Weighted clusters for a Kitaev-type model in a field on the hyperhoneycomb lattice, K = (1, 1, 1, 1), h = 0.4

Spins 1/2 with Pauli matrices σ = (X, Y, Z) sit on the infinite hyperhoneycomb lattice (the three-coordinated net (10,3)-b). Its 3D cell has twelve sites (A1 to A4, B1 to B4, C1 to C4), and C4(0,0,1) is C4 shifted by (0,0,1) cells. Each cell's 18 bonds form four symmetry classes:
class 1, K₁ = 1: x-bonds A1–B1, A2–B2, A3–B3, A4–B4 (making dimers)
class 2, K₂ = 1: x-bonds C1–C4(0,0,1), C2–C3 (making dimers)
class 3, K₃ = 1: y-bonds A1–A2, A3–A4; z-bonds A1–A2(0,1,0), A3–A4(1,0,0) (making chains)
class 4, K₄ = 1: y-bonds B1–C1, B2–C2(1,0,0), B3–C3, B4–C4(0,1,0); z-bonds B1–C1(1,0,0), B2–C2, B3–C3(0,1,0), B4–C4 (making chains)
H = Σ K σᵞᵢσᵞⱼ − h Σ (Xᵢ + Yᵢ + Zᵢ) counts each bond once, with h = 0.4. Here γ is the bond's own axis. Bound the ground-state energy per site, e.

Bounds are rounded outwards (lower ones down, upper ones up), and the levels in the term-by-term sum down. Unless stated otherwise, gaps and percentages come from the printed numbers.

Let k₁, k₂, k₃, k₄ be the means of ⟨σᵞσᵞ⟩ over each class and m(A), m(B), m(C) those of ⟨X + Y + Z⟩ over each letter's sites. Then e = (1/3)k₁ + (1/6)k₂ + (1/3)k₃ + (2/3)k₄ − (2/15)m(A) − (2/15)m(B) − (2/15)m(C). A symmetry that permutes the bonds' axes permutes X, Y and Z with them, by a rotation that includes time reversal if the permutation is odd. One bond is diagonal in Bell states, with levels −1, −1, 1, 1. X + Y + Z is ±√3. Term by term, e ≥ −(3/2) × 1 − 0.6929 = −2.1929.

Any state bounds e from above. These repeat a unit along the given cell vectors, perhaps with commuting or disjoint gates on top, so that interval arithmetic can evaluate them on the infinite lattice.
optimized unit | repeated by | e ≤
twelve unentangled spins | (1,0,0) (0,1,0) (0,0,1) | −0.62 + 10⁻⁶
twelve spins with 18 commuting gates exp(−iθSᶻSᶻ), one a bond, in local axes | (1,0,0) (0,1,0) (0,0,1) | −0.7912
two 12-site clusters | (1,1,0) (1,−1,0) (0,0,1) | −0.8059
two 12-site clusters joined by five 4-site and one 3-site gate | (1,1,0) (1,0,−1) (1,−1,0) | −0.8273

For Anderson's cluster bound, spread one cell's total couplings, 4 for k₁, 2 for k₂, 4 for k₃, 8 for k₄, −1.6 for m(A), −1.6 for m(B) and −1.6 for m(C), over the matching terms in a cluster, to make an operator W. Averaged over its symmetry copies, ⟨W⟩ = 12e in the ground state, so e ≥ λ/12 for its lowest eigenvalue λ. The weights can be tuned, and other terms added with weights that cancel over equivalent places, since neither changes that average. These are three of 14 clusters tried with tuned weights, each the best trade-off of bound and simplicity in its size range, except II, picked as a weaker contrast:
I, A1 with its three neighbours and four further sites: A1, B1, A2, A2(0,1,0), C1, C1(1,0,0), C4(0,0,1), C4(1,0,1)
II, C1 with its three neighbours and four further sites: C1, C4(0,0,1), B1, B1(−1,0,0), A1, A1(−1,0,0), A2, A2(−1,1,0)
III, B1 with its three neighbours and six further sites: B1, A1, C1, C1(1,0,0), A2, A2(0,1,0), C4(0,0,1), C4(1,0,1), B1(1,0,0), B1(−1,0,0)

The table has certified lower bounds on e, with the number of free weights in brackets. The gap is from a row's best bound to the best trial state's energy, relative to that energy's magnitude, 0.8273.
cluster | sites | bonds by class | equal weights | tuned weights | added one- and two-site terms | gap | seconds
I | 8 | 1+2+2+2 | −1.1574 | −1.1156 (2) | −0.9531 (17) | 15% | 1
II | 8 | 2+1+2+2 | −1.1669 | −1.1429 (2) | −1.0192 (20) | 23% | 1
III | 10 | 1+2+2+4 | −1.1480 | −1.0674 (4) | −0.9090 (42) | 9.9% | 27
On III, tuned weights close 25% of the gap from −1.1480 and added one- and two-site terms 49%.

Number the sites of III from 1 to 10. Each row's terms share its weight evenly.
for | terms | equal weight | mean in a ground state of that W | tuned weight
k₁ | 1–2 | 4 | −0.705 | 4
k₂ | 3–7, 4–8 | 2 | −0.374 | 2
k₃ | 2–5, 2–6 | 4 | −0.460 | 4
k₄ | 1–3, 1–4 | 4 | −0.383 | 5.5
k₄ | 3–10, 4–9 | 4 | −0.777 | 2.5
m(A) | 2 | −8/15 | −0.609 | −0.8
m(A) | 5, 6 | −16/15 | 1.525 | −0.8
m(B) | 1 | −8/15 | 0.629 | −0.9
m(B) | 9, 10 | −16/15 | 1.448 | −0.7
m(C) | 3, 4 | −0.8 | −0.824 | −1.1
m(C) | 7, 8 | −0.8 | 1.508 | −0.5
Equal weights let m(C) be −0.824 on site 3 but 1.508 on the equivalent site 7. Tuning gives these two terms the weights −0.55 and −0.25, and both means become 0.585 in a mixture of the tuned W's lowest states. With these rounded weights, interval Cholesky factorization proves W ≥ −12.8148, so e ≥ −1.0679. The table's −1.0674 comes from a separate certificate, with the weights tuned to seven decimals.

That optimum still tells apart operators that the lattice makes equivalent. Added terms equalize the sets (a), (b) and (c) in turn, each the best of up to four tried, using seven of the 38 further free weights.
set | added terms | mean just before its turn | weight
(a) | Y₃, Z₄ | −0.270 | −1.44
(a) | Y₄, Z₃ | 0.318 | 0.27
(a) | Y₇, Z₈ | 0.541 | 0.58
(a) | Y₈, Z₇ | 0.541 | 0.59
(b) | Y₂, Z₂ | 0.464 | 1.32
(b) | Y₅, Z₆ | −0.494 | −1.29
(b) | Y₆, Z₅ | 0.526 | −0.03
(c) | Y₁, Z₁ | −0.017 | 0.39
(c) | Y₉, Z₁₀ | −0.641 | −0.4
(c) | Y₁₀, Z₉ | 0.446 | 0.01
The eleven earlier weights are now 4, 2, 4, 6.14, 1.86, −1.61, 0.01, −1.59, −0.01, −1.01, −0.59. With this rounding, W ≥ −11.0384, so e ≥ −0.9199, a gain of 0.148. With unrounded weights, the three steps bring 42%, 51% and 7% of the gain. The table's −0.9090 comes from a separate certificate, with all 42 free weights tuned to seven decimals.

The best lower bound is the table's entry for III with added one- and two-site terms, whose certificate isn't printed. So −0.9090 ≤ e ≤ −0.8273, which is 0.2073 to 0.2890 below the unentangled state's −0.62.
uncertified mean | optimum of cluster III | best trial state | difference × coefficient in e
k₁ | −0.4500 | −0.3937 | 0.0188
k₂ | −0.5129 | −0.4350 | 0.0130
k₃ | −0.5435 | −0.4521 | 0.0305
k₄ | −0.4809 | −0.4467 | 0.0228
m(A) | 0.3060 | 0.4936 | −0.0250
m(B) | 0.6730 | 0.5509 | 0.0163
m(C) | 0.3085 | 0.2689 | 0.0053
The last column adds up to 0.0817, which is cluster III's gap.

Retuning cluster I, without added terms, at other values of h gives these bounds, beside some of its uncertified means:
h | e ≥ | m(A) | m(B) | m(C)
0 | −0.8760 | −0.003 | −0.04 | 0.03
0.2 | −0.9745 | 0.52 | 1.11 | 0.19
0.6 | −1.2923 | 0.86 | 1.34 | 0.69
0.8 | −1.5006 | 1.04 | 1.41 | 0.89
1.2 | −1.9956 | 1.32 | 1.53 | 1.20
Used as a trial state at another h, the original ground state has energy e + (−(1/3)m(A) − (1/3)m(B) − (1/3)m(C))(h − 0.4), which can't be below that row's bound. Since e ≤ −0.8273, h = 1.2 gives (1/3)m(A) + (1/3)m(B) + (1/3)m(C) ≤ (−1.9956 + 0.8273)/(−0.8) ≤ 1.461 and h = 0 gives (1/3)m(A) + (1/3)m(B) + (1/3)m(C) ≥ (−0.8760 + 0.8273)/0.4 ≥ −0.122.